Temple's bound for BH⁵⁺ as a diatomic

Nuclei 1,2, of charges 5, 1, are fixed on the z axis at 0 and 4. An electron in ℝ³, at distances r₁, r₂ from them, has H = −½Δ − 5/r₁ − 1/r₂ in atomic units. We enclose its ground energy E from a trial function's mean ⟨H⟩ and variance σ².

Bounds are rounded outwards (lower ones down, upper ones up), and gaps come from the printed numbers. Each basis's ⟨H⟩ and Eckart's numerator are rounded up, and ρ and Eckart's denominator down.

The point group is C∞v, and no two sites are equivalent. The distances, which the sums use unrounded, are
site | to 1 | to 2 | others' charge/distance, summed | ⟨H⟩ in its 1s orbital
1 | 0 | 4 | 0.250 | −12.8
2 | 4 | 0 | 1.25 | −1.75

The ground state has no node, so the group leaves it unchanged, and all trial functions below are invariant too. If ρ is at most the next level of that symmetry, then ⟨(H−E)(H−ρ)⟩ ≥ 0, so E ≥ ⟨H⟩ − σ²/(ρ − ⟨H⟩) once ⟨H⟩ < ρ. Birman–Schwinger with N Sturmian shells on each of the 2 sites and a bounded tail certifies these floors under the first three such levels:
N | lowest | second | third | time
2 | −14.3 | −4.02 | −4.02 | 10 ms
4 | −13.6 | −3.66 | −3.65 | 8 ms
6 | −13.3 | −3.54 | −3.50 | 9 ms
8 | −13.1 | −3.50 | −3.43 | 10 ms
12 | −12.9 | −3.46 | −3.38 | 40 ms
20 | −12.80 | −3.431 | −3.355 | 0.2 s
So take ρ = −3.44.

As a first trial function u, add up
3e^(−2.5r₁²) + 10e^(−12r₁²) + 8e^(−80r₁²).
With T = −½Δ and V = T − H, normalized u has ⟨T⟩ = 11.60, ⟨V⟩ = 24.22, ‖Tu‖² = 533, 2⟨Tu,Vu⟩ = 1363 and ⟨V²⟩ = 1125. So ⟨H⟩ is in [−12.63, −12.62] and σ² = ‖Hu‖² − ⟨H⟩² ≈ 533 − 1363 + 1125 − 159, from unrounded integrals, is at most 136, which gives E ≥ −12.63 − 136/9.18 ≥ −27.5.

Now give each site Gaussians with exponents 0.6×2.5ʲ, j = 0–31 for s, 1–10 for p, 1–6 for d and 2–4 for f, and keep their combinations of that symmetry; the interval integrals take 0.4 s. Temple uses the Ritz vector, and Lehmann's bound is Temple's maximized over the basis, which grows in j or in angular momentum, whichever gives the smaller σ². The split is the percentage of σ² within 0.025 of a site, from 0.025 to 0.25, and beyond 0.25 (uncertified).
basis | size | ⟨H⟩ | σ² ≤ | split | Temple | Lehmann | its gap/(−E)
s, j≤3 | 8 | −11.62 | 158 | 41/52/7 | −31.0 | −13.4 | 14%
s, j≤6 | 14 | −12.717 | 115 | 88/12/<1 | −25.12 | −13.38 | 5.2%
s, j≤10 | 22 | −12.749 | 22.8 | 100/<1/<1 | −15.20 | −13.27 | 4.1%
s, j≤15 | 32 | −12.749 | 2.39 | 100/<1/<1 | −13.01 | −12.94 | 1.5%
s, j≤20 | 42 | −12.7499 | 0.244 | 99/<1/1 | −12.777 | −12.775 | 0.20%
s, j≤25 | 52 | −12.74997 | 0.0264 | 93/1/6 | −12.7529 | −12.7528 | 0.022%
s, j≤31 | 64 | −12.749978 | 0.00354 | 46/9/45 | −12.75036 | −12.75035 | 0.0029%
sp, j≤31 | 84 | −12.749992 | 0.00338 | 48/9/43 | −12.75036 | −12.75035 | 0.0028%
spd, j≤31 | 96 | −12.749993 | 0.00337 | 48/9/43 | −12.75036 | −12.75035 | 0.0028%
spdf, j≤31 | 102 | −12.749993 | 0.00337 | 48/9/43 | −12.75036 | −12.75035 | 0.0028%
In the last row Temple's bound is 0.00337/9.31 ≈ 0.00036 under ⟨H⟩, and beats the Sturmian floor −12.80.

Raising the top exponent from 558794 to 5.5×10⁷ divides σ² by 9.8 and lifts Temple's bound by 0.23, while the unrounded ⟨H⟩ moves by 2×10⁻⁷. In the row s, j≤3, Lehmann's vector cuts Temple's error, measured from −12.749993, 28-fold although only 14% of it is the wanted state; 84% is the last row's second Ritz state, at −3.36.

Leaving out some of the 102 functions moves the two unrounded bounds as follows:
left out | ⟨H⟩ rises by | Lehmann falls by
j>10 | 0.00015 | 0.50
exponents up to 1.5 | 0.023 | 0.0052
p | 1.4×10⁻⁵ | 2.7×10⁻⁶
d | 1.2×10⁻⁷ | 7.5×10⁻⁸
f | <10⁻⁸ | <10⁻⁸
those on {1} | 11 | no bound is left
those on {2} | 1.1×10⁻⁸ | <10⁻⁸

With ρ = −4.02 from N = 2, Temple's last gap would be 0.00039 in place of 0.00036. Lehmann's method with two levels under ρ = −3.36 gives E ≥ −21.05573, no gain. Its floor for the second level of this symmetry is no better than the Sturmian one, which, with the second Ritz value, puts that level in [−3.431, −3.364], which is [9.318, 9.387] above E. By Eckart's inequality, at most (⟨H⟩ − E)/(ρ − E) ≤ 0.00036/9.31 ≤ 3.9×10⁻⁵ of the last Ritz vector's squared norm lies outside the true state. Altogether −12.75035 ≤ E ≤ −12.749993.